Ising model on the square lattice of alternating rows, with J₁, J₁′, J₁″, J₂ and J₃

The infinite square lattice of alternating rows consists of the integer points (x, y), of type A for even y and B for odd y, with metric R² = x² + y². Each site has a spin σ = ±1, and H = Σ J σᵢσⱼ, counting each pair once, with couplings labelled by symmetry class.

class | R² | example | pairs per site
1 | 1 | (0,0) to (0,1), A–B | 1
1′ | 1 | (0,0) to (1,0), A–A | 1/2
1″ | 1 | (0,1) to (1,1), B–B | 1/2
2 | 2 | (0,0) to (1,1), A–B | 2
3 | 4 | (0,0) to (0,2), A–A, ends share 1 class-1 neighbour | 1/2

Bound the ground-state energy per site, E₀, for (J₁, J₁′, J₁″, J₂, J₃) = (5, 4, 5, 3, 3), (4, 1, −1, 1, 1) and (−3, −2, 1, −2, 1).

With spatial averages C = ⟨σᵢσⱼ⟩, the energy per site is E = J₁C₁ + (1/2)J₁′C₁′ + (1/2)J₁″C₁″ + 2J₂C₂ + (1/2)J₃C₃. An inequality that holds in every state of a small cluster can be averaged over all the cluster's symmetry images. That makes it a linear constraint on these moments in any configuration, periodic or not. Below, a, b, c, … are the values on a cluster's sites, in order, and brackets give the classes of their pairs. Each step adds a constraint that the last optimum violates, and minimizes E again. The steps were picked from a wider search, with the final certificate known.

For (5, 4, 5, 3, 3), E = 5C₁ + 2C₁′ + (5/2)C₁″ + 6C₂ + (3/2)C₃. Term by term, E ≥ −17 at the moments (C₁, C₁′, C₁″, C₂, C₃) = (−1, −1, −1, −1, −1).
On the right triangle a (0,0), b (0,1), c (1,1) [ab in class 1; bc in 1″; ac in 2], ⟨(a+b+c)²⟩ = 3 + 2C₁ + 2C₁″ + 2C₂ ≥ 1, as the sum is odd, so L₁ = 1 + C₁ + C₁″ + C₂ ≥ 0. It was −2 at the last optimum; now linear programming gives E ≥ −12 at (−1, −1, 1, −1, −1).
On the right triangle a (0,0), b (1,0), c (0,1) [ac in 1; ab in 1′; bc in 2], (a+b+c)² ≥ 1 gives L₂ = 1 + C₁ + C₁′ + C₂ ≥ 0. It was −2; now E ≥ −8 at (−1, 1, 1, −1, −1).
On (0,0), (1,1), (0,2) [ab, bc in 2; ac in 3], (a+b+c)² ≥ 1 gives L₃ = 1 + 2C₂ + C₃ ≥ 0. It was −2; now E ≥ −13/2 at (−1, 0, 0, 0, −1).
On (0,0), (0,1), (0,2) [ab, bc in 1; ac in 3], (a+b+c)² ≥ 1 gives L₄ = 1 + 2C₁ + C₃ ≥ 0. It was −2; now E ≥ −6 at (0, −1, −1, 0, −1).
The certificate is E + 6 = (5/2)L₁ + 2L₂ + (3/4)L₃ + (1/4)L₄ + (1/2)(1 + C₃), in which no term is negative. From above, a search of periodic cells suggests σ = −1 only where 2x + y ≡ 0, 1 mod 4 (4-site cell). Per cell 2 of 4, 2 of 2, 2 of 2, 4 of 8 and 2 of 2 pairs are antiparallel, which matches the optimum, so E₀ = −6.
Relative to the ordering energy (a uniformly random configuration’s energy minus this one’s), 6, the gap went 183%, 100%, 33%, 8.3%, 0, and dropping one constraint reopens it to 67% (L₁), 50% (L₂), 25% (L₃) or 8.3% (L₄). For general couplings the multipliers are J₁″/2 on L₁, J₁′/2 on L₂, (4J₂ − J₁′ − J₁″)/4 on L₃, (2J₁ − J₁′ − J₁″)/4 on L₄ and (J₁′ + J₁″ + J₃ − J₁ − 2J₂)/2 on (1 + C₃). Varying J₁′ alone, the proof holds for 3 ≤ J₁′ ≤ 5. Below 3 the structure is beaten by σ = −1 on type A and σ = +1 on type B, with moments (−1, 1, 1, −1, 1).

For (4, 1, −1, 1, 1), E = 4C₁ + (1/2)C₁′ − (1/2)C₁″ + 2C₂ + (1/2)C₃. With L₁ to L₄, E ≥ −11/2 at (−1, 1, 1, −1, 1).
The certificate is E + 11/2 = (1/2)L₂ + (1/2)L₃ + (7/2)(1 + C₁) + (1/2)(1 − C₁″) + (1/2)(1 + C₂). Take σ = −1 on type A and σ = +1 on type B. Per cell 2 of 2, 0 of 1, 0 of 1, 4 of 4 and 0 of 1 pairs are antiparallel, which matches the optimum, so E₀ = −11/2.
Relative to the ordering energy, 11/2, dropping one constraint reopens the gap to 18% (L₂). Dropping just L₃ costs nothing. As C₃ = 1 + L₃ − 2(1 + C₂), and C₃ ≤ 1 always, any configuration within ε of E₀ has 1 − 4ε ≤ C₃ ≤ 1.

For (−3, −2, 1, −2, 1), E = −3C₁ − C₁′ + (1/2)C₁″ − 4C₂ + (1/2)C₃. With L₁ to L₄, E ≥ −9 at (1, 1, −1, 1, −1).
On the sites of L₁, (b+c−a)² ≥ 1 gives L₅ = 1 − C₁ + C₁″ − C₂ ≥ 0. It was −2; now E ≥ −8 at (1, 1, 1, 1, −1).
On the sites of L₃, (a−b+c)² ≥ 1 gives L₆ = 1 − 2C₂ + C₃ ≥ 0. It was −2; now E ≥ −7 at (1, 1, 1, 1, 1).
The certificate is E + 7 = (1/2)L₅ + (1/2)L₆ + (5/2)(1 − C₁) + (1 − C₁′) + (5/2)(1 − C₂). Take σ = +1 everywhere. Per cell 0 of 2, 0 of 1, 0 of 1, 0 of 4 and 0 of 1 pairs are antiparallel, which matches the optimum, so E₀ = −7.
Relative to the ordering energy, 7, the gap went 29%, 14%, 0, and dropping one constraint reopens it to 14% (L₅) or 14% (L₆). For general couplings the multipliers are J₁″/2 on L₅, J₃/2 on L₆, (−2J₁ − J₁″)/2 on (1 − C₁), −J₁′/2 on (1 − C₁′) and (−J₁″ − 4J₂ − 2J₃)/2 on (1 − C₂). Varying J₁′ alone, the proof holds for J₁′ ≤ 0.

The searches whose results were kept took under 0.01 s, with candidate clusters and inequalities already listed.